Bounds on Li₃⁷⁺ (isosceles triangle with apex angle 90°, R = 0.5 bohr) carried over from other molecules

Two electrons move in the continuum around fixed nuclei: Li(1) and Li(3) are each a distance R from Li(2), at an angle of 90°, where R = 0.5. In atomic units Ĥ = h₁ + h₂ + 1/r₁₂, with h = −∇²/2 − 3/r_Li(1) − 3/r_Li(2) − 3/r_Li(3). Energies omit the nuclear repulsion, 2·9/0.5 + 9/0.7071 ≈ 48.728. The point group is C2v, with Li(1) at (0, 0.35, −0.12), Li(2) at (0, 0, 0.24) and Li(3) at (0, −0.35, −0.12). How well do certified results for other charges and sizes bound the energy E of its lowest singlet and triplet, with no new integral?

Bounds are rounded outwards (lower ones down, upper ones up), with L/κ and its weighted sum rounded down and the cost of missing charge up. Percentages come from the printed numbers.

Let another molecule have the certified lower bound L, and fit on some of these centres when enlarged κ times. Scaling gives κT − ΣZ/r + 1/r₁₂ ≥ L/κ with its charges Z, where T is the kinetic energy. Averaging over equivalent placings shares those charges out. From a library of solved molecules of comparable charge and size, a linear program picks some, with weights w that use no more repulsion than Ĥ has (Σw ≤ 1), and leave a share t = 1 − Σwκ ≥ 0 of T. If charges totalling z are missing once w is rounded down, they and tT are bounded like a hydrogenic atom, which costs z²/t for singlets and 5z²/(8t) for triplets. Then E is at least Σ wL/κ less that cost. Each row names a molecule, its charges and the centres that it is put on, and κ is the first two centres' distance here over that in the molecule (rounded up if irrational).

singlets of diatomics | L | κ | Z at Li(1) | Z at Li(2) | L/κ | w
Li₂⁴⁺ (3, 3) on Li(1), Li(2) | −16.541 | 0.5/0.8 = 0.625 | 1.5 | 3 | −26.466 | 0.518
Be₂⁶⁺ (4, 4) on Li(1), Li(3) | −26.344 | 0.707107/0.8 ≈ 0.88389 | 4 | 0 | −29.805 | 0.107
NC¹¹⁺ (7, 6) on Li(2), Li(1) | −90.585 | 0.5/0.3 = 5/3 | 3 | 7 | −54.351 | 0.206
N₂¹²⁺ (7, 7) on Li(1), Li(3) | −79.698 | 0.707107/0.5 ≈ 1.41422 | 7 | 0 | −56.355 | 0.167
weighted sum |  | 299350291/300000000 | 2.992 | 2.996 | −37.5062 | 0.998

With z = 2·0.008 + 0.004 and t = 649709/300000000, E ≥ −37.5062 − 0.1847 = −37.6909.

singlets of up to three centres | L | κ | Z at Li(1) | Z at Li(2) | L/κ | w
He₂H³⁺ (2, 1, 2) on Li(1), Li(2), Li(3) | −9.924 | 0.5/0.8 = 0.625 | 2 | 1 | −15.879 | 0.261
LiHe₂⁵⁺ (2, 3, 2) on Li(1), Li(2), Li(3) | −20.810 | 0.5/0.6 = 5/6 | 2 | 3 | −24.972 | 0.226
Be₃¹⁰⁺ (4, 4, 4) on Li(1), Li(2), Li(3) | −55.994 | 0.5/0.4 = 1.25 | 4 | 4 | −44.796 | 0.502
BLi⁶⁺ (5, 3) on Li(2), Li(1) | −44.056 | 0.5/0.25 = 2 | 1.5 | 5 | −22.028 | 0.01
weighted sum |  | 959/960 | 2.997 | 2.997 | −32.4960 | 0.999

With z = 2·0.003 + 0.003 and t = 1/960, E ≥ −32.4960 − 0.0778 = −32.5738. From above, the library's best singlet trial function for this shape, that of He₃⁴⁺ (2, 2, 2) on Li(1), Li(2), Li(3), with κ = 0.625, has T ≤ 5.494, 1/r₁₂ ≤ 1.328 and Σ1/r ≥ 3.104 at Li(1)/Li(3) and 3.858 at Li(2), so E ≤ 5.494/0.625² + (1.328 − 6·3.104 − 3·3.858)/0.625 ≤ −32.127.

triplets of diatomics | L | κ | Z at Li(1) | Z at Li(2) | L/κ | w
Li₂⁴⁺ (3, 3) on Li(1), Li(2) | −14.232 | 0.5/0.8 = 0.625 | 1.5 | 3 | −22.772 | 0.519
B₂⁸⁺ (5, 5) on Li(1), Li(3) | −38.708 | 0.707107/0.6 ≈ 1.17852 | 5 | 0 | −32.845 | 0.211
N₂¹²⁺ (7, 7) on Li(1), Li(3) | −73.831 | 0.707107/0.5 ≈ 1.41422 | 7 | 0 | −52.207 | 0.089
OC¹²⁺ (8, 6) on Li(2), Li(1) | −83.909 | 0.5/0.3 = 5/3 | 3 | 8 | −50.346 | 0.18
weighted sum |  | 0.9989083 | 2.9965 | 2.997 | −32.4577 | 0.999

With z = 2·0.0035 + 0.003 and t = 0.0010917, E ≥ −32.4577 − 0.0573 = −32.5150.

triplets of up to three centres | L | κ | Z at Li(1) | Z at Li(2) | L/κ | w
LiHe₂⁵⁺ (2, 3, 2) on Li(1), Li(2), Li(3) | −16.627 | 0.5/0.6 = 5/6 | 2 | 3 | −19.953 | 0.2
LiHe₂⁵⁺ (3, 2, 2) on Li(1), Li(2), Li(3) | −16.747 | 0.5/0.6 = 5/6 | 2.5 | 2 | −20.097 | 0.4
Be₃¹⁰⁺ (4, 4, 4) on Li(1), Li(2), Li(3) | −47.062 | 0.5/0.4 = 1.25 | 4 | 4 | −37.650 | 0.4
weighted sum |  | 1 | 3 | 3 | −27.0894 | 1

No charge is missing, so E ≥ −27.0894. From above, the library's best triplet trial function for this shape, that of He₃⁴⁺ (2, 2, 2) on Li(1), Li(2), Li(3), with κ = 0.625, has T ≤ 6.690, 1/r₁₂ ≤ 0.877 and Σ1/r ≥ 3.179 at Li(1)/Li(3) and 3.084 at Li(2), so E ≤ 6.690/0.625² + (0.877 − 6·3.179 − 3·3.084)/0.625 ≤ −26.792.

Solving this system directly shows the losses. In brackets is each bound's distance from the direct upper bound, relative to the ionization energy (the ion's ground energy, from a separate trial function, less this level's upper bound: −17.207 + 32.163 = 14.956 for ¹A₁, −17.207 + 26.831 = 9.624 for ³B₂):

spin | direct enclosure | direct, without electron repulsion | carried lower bounds | carried upper bound
singlet | [−32.1638020, −32.1637842] | −34.430 (15%) | −37.6909 (37%), −32.5738 (2.7%) | −32.127 (0.25%)
triplet | [−26.8311380, −26.8310939] | −28.257 (15%) | −32.5150 (59%), −27.0894 (2.7%) | −26.792 (0.41%)

The carried bounds alone put the triplet at least 5.0376 above the singlet.